Positive kernels for the spin-½ chain with XX couplings 2/(r(r + 1)) and short-range XX bonds

Each site n ∈ ℤ has a spin Sₙ of length ½ (ħ = 1), and

H = Σₙ Σᵣ J(r) (SˣₙSˣₙ₊ᵣ + SʸₙSʸₙ₊ᵣ) + Σₙ [0.5 (SˣₙSˣₙ₊₁ + SʸₙSʸₙ₊₁)],

with J(r) = 2/(r(r + 1)) for every r ≥ 1. Bound the ground-state energy per site, e, with no cut-off on the range.

Bounds are rounded outwards (lower ones down, upper ones up), and each term of a lower bound, such as the self-energy, is rounded down. Gaps and percentages come from the printed numbers.

For a block of ℓ adjacent spins with total spin T, let Q(ℓ) = (Tˣ)² + (Tʸ)² ≥ 0. Summed over positions, it holds each pair at distance r < ℓ with weight 2(ℓ − r), and each [(Sˣₙ)² + (Sʸₙ)²] with weight ℓ. Since J = 1, 1/3, 1/6, 1/10, 1/15, 1/21, … is convex, the numbers a(ℓ) = [J(ℓ − 1) − 2J(ℓ) + J(ℓ + 1)]/2 are positive: a(4) = 1/60, a(5) = 1/140, a(6) = 1/280, a(7) = 1/504, …. Per site, the sum of a(ℓ)Q(ℓ) over ℓ ≥ 4 is ½G(0) [(Sˣₙ)² + (Sʸₙ)²] + Σᵣ G(r) [SˣₙSˣₙ₊ᵣ + SʸₙSʸₙ₊ᵣ], where G equals J for r ≥ 3 and continues inwards along a straight line, G(2) = 7/30, G(1) = 3/10 and G(0) = 11/30. G is called a positive kernel because this operator is nonnegative. Odd blocks have half-integer spin and Q ≥ 1/2, so it is even at least (1/2)[a(5) + a(7) + …] ≥ 0.0053.

Taking that operator out of H leaves J − G = 7/10 at r = 1 and 1/10 at r = 2, the short-range terms, and the self-energy −(11/60) [(Sˣₙ)² + (Sʸₙ)²] = −11/120. Apart from that constant, this is the sum of the translates of

K = (3/5) (Sˣ₁Sˣ₂ + Sʸ₁Sʸ₂ + Sˣ₂Sˣ₃ + Sʸ₂Sʸ₃) + (1/10) (Sˣ₁Sˣ₃ + Sʸ₁Sʸ₃),

and so at least K's lowest level per site. The sectors of K begin at −0.4 for total Sᶻ = ±½ (3 states) and 0 for ±3/2 (1). So e ≥ −0.4 − 0.0917 + 0.0053 = −0.4864.

A matrix-product state of bond dimension 24, with blocks of over 49 spins bounded piecewise by Cauchy–Schwarz, gives e ≤ −0.432. It has ⟨Q(4)⟩ = 0.51, ⟨Q(5)⟩ = 0.67, ⟨Q(6)⟩ = 0.63, ⟨Q(7)⟩ = 0.76 and ⟨Q(12)⟩ = 0.92. Its Σ a(ℓ)[⟨Q(ℓ)⟩ − min Q(ℓ)] over 4 ≤ ℓ ≤ 49 is 0.015, which is 28% of the gap from −0.432 down to −0.4864.

Using only blocks with ℓ ≥ 6 gives G(0), …, G(4) ≈ 0.1619, 0.1429, 0.1238, 0.1048, 0.0857, so J − G ≈ 0.8571, 0.2095, 0.0619, 0.0143. Sharing each remaining term unevenly among its copies on five spins gives

K = 0.25 (Sˣ₁Sˣ₂ + Sʸ₁Sʸ₂) + 0.42855 (Sˣ₂Sˣ₃ + Sʸ₂Sʸ₃) + 0.42855 (Sˣ₃Sˣ₄ + Sʸ₃Sʸ₄) + 0.25 (Sˣ₄Sˣ₅ + Sʸ₄Sʸ₅) + 0.1 (Sˣ₁Sˣ₃ + Sʸ₁Sʸ₃) + 0.0095 (Sˣ₂Sˣ₄ + Sʸ₂Sʸ₄) + 0.1 (Sˣ₃Sˣ₅ + Sʸ₃Sʸ₅) + 0.03095 (Sˣ₁Sˣ₄ + Sʸ₁Sʸ₄) + 0.03095 (Sˣ₂Sˣ₅ + Sʸ₂Sʸ₅) + 0.0143 (Sˣ₁Sˣ₅ + Sʸ₁Sʸ₅).

The sectors of K begin at −0.41842 for total Sᶻ = ±½, −0.309 for ±3/2 and 0 for ±5/2. So e ≥ −0.4185 − 0.0405 (self-energy) + 0.0018 (odd blocks) − 0.0001 (rounding of the couplings) = −0.4573.

Below, couplings that fit in a cluster are bounded by minimizing over density matrices with equal left and right marginals. The longer ones are each set to their least value, −0.5 J(r), or absorbed in a kernel that equals J at those distances. It is the straight line, or an optimized one that may hold any squares of weighted sums of 25 adjacent spins and reweight the odd blocks. A gap is the distance to −0.432 as a fraction of |e| ≈ 0.432.

spins | ΣJ beyond the cluster | bond by bond | gap | straight line | gap | optimized | gap | its time
3 | 0.67 | −0.787 | 82% | −0.4863 | 13% | −0.485 | 12% | 0.08 s
4 | 0.50 | −0.762 | 76% | −0.485 | 12% | −0.484 | 12% | 0.09 s
5 | 0.40 | −0.646 | 50% | −0.4571 | 5.8% | −0.457 | 5.8% | 0.1 s
6 | 0.33 | −0.635 | 47% | −0.457 | 5.8% | −0.456 | 5.6% | 0.1 s
7 | 0.29 | −0.584 | 35% | −0.447 | 3.5% | −0.446 | 3.2% | 0.3 s
8 | 0.25 | −0.578 | 34% | −0.447 | 3.5% | −0.446 | 3.2% | 2 s

Altogether −0.446 ≤ e ≤ −0.432. The lower bound comes from the table's optimized entry for eight spins, by a separate certificate that is not printed. On eight spins the optimized kernel leaves a gap of 0.014, 10 times smaller than the 0.146 from bounding far bonds one by one. The kernels there, and the uncertified means of SˣₙSˣₙ₊ᵣ + SʸₙSʸₙ₊ᵣ, are:

r | J | straight-line G | optimized G | mean with the optimized G | in the trial state
0 | – | 0.072 | 0.071 | – | –
1 | 1.0 | 0.067 | 0.066 | −0.325 | −0.316
2 | 0.33 | 0.061 | 0.062 | 0.187 | 0.175
3 | 0.17 | 0.056 | 0.056 | −0.173 | −0.146
4 | 0.10 | 0.050 | 0.051 | 0.155 | 0.118
5 | 0.067 | 0.044 | 0.046 | −0.173 | −0.106
6 | 0.048 | 0.039 | 0.040 | 0.187 | 0.093
7 | 0.036 | 0.033 | 0.034 | −0.325 | −0.086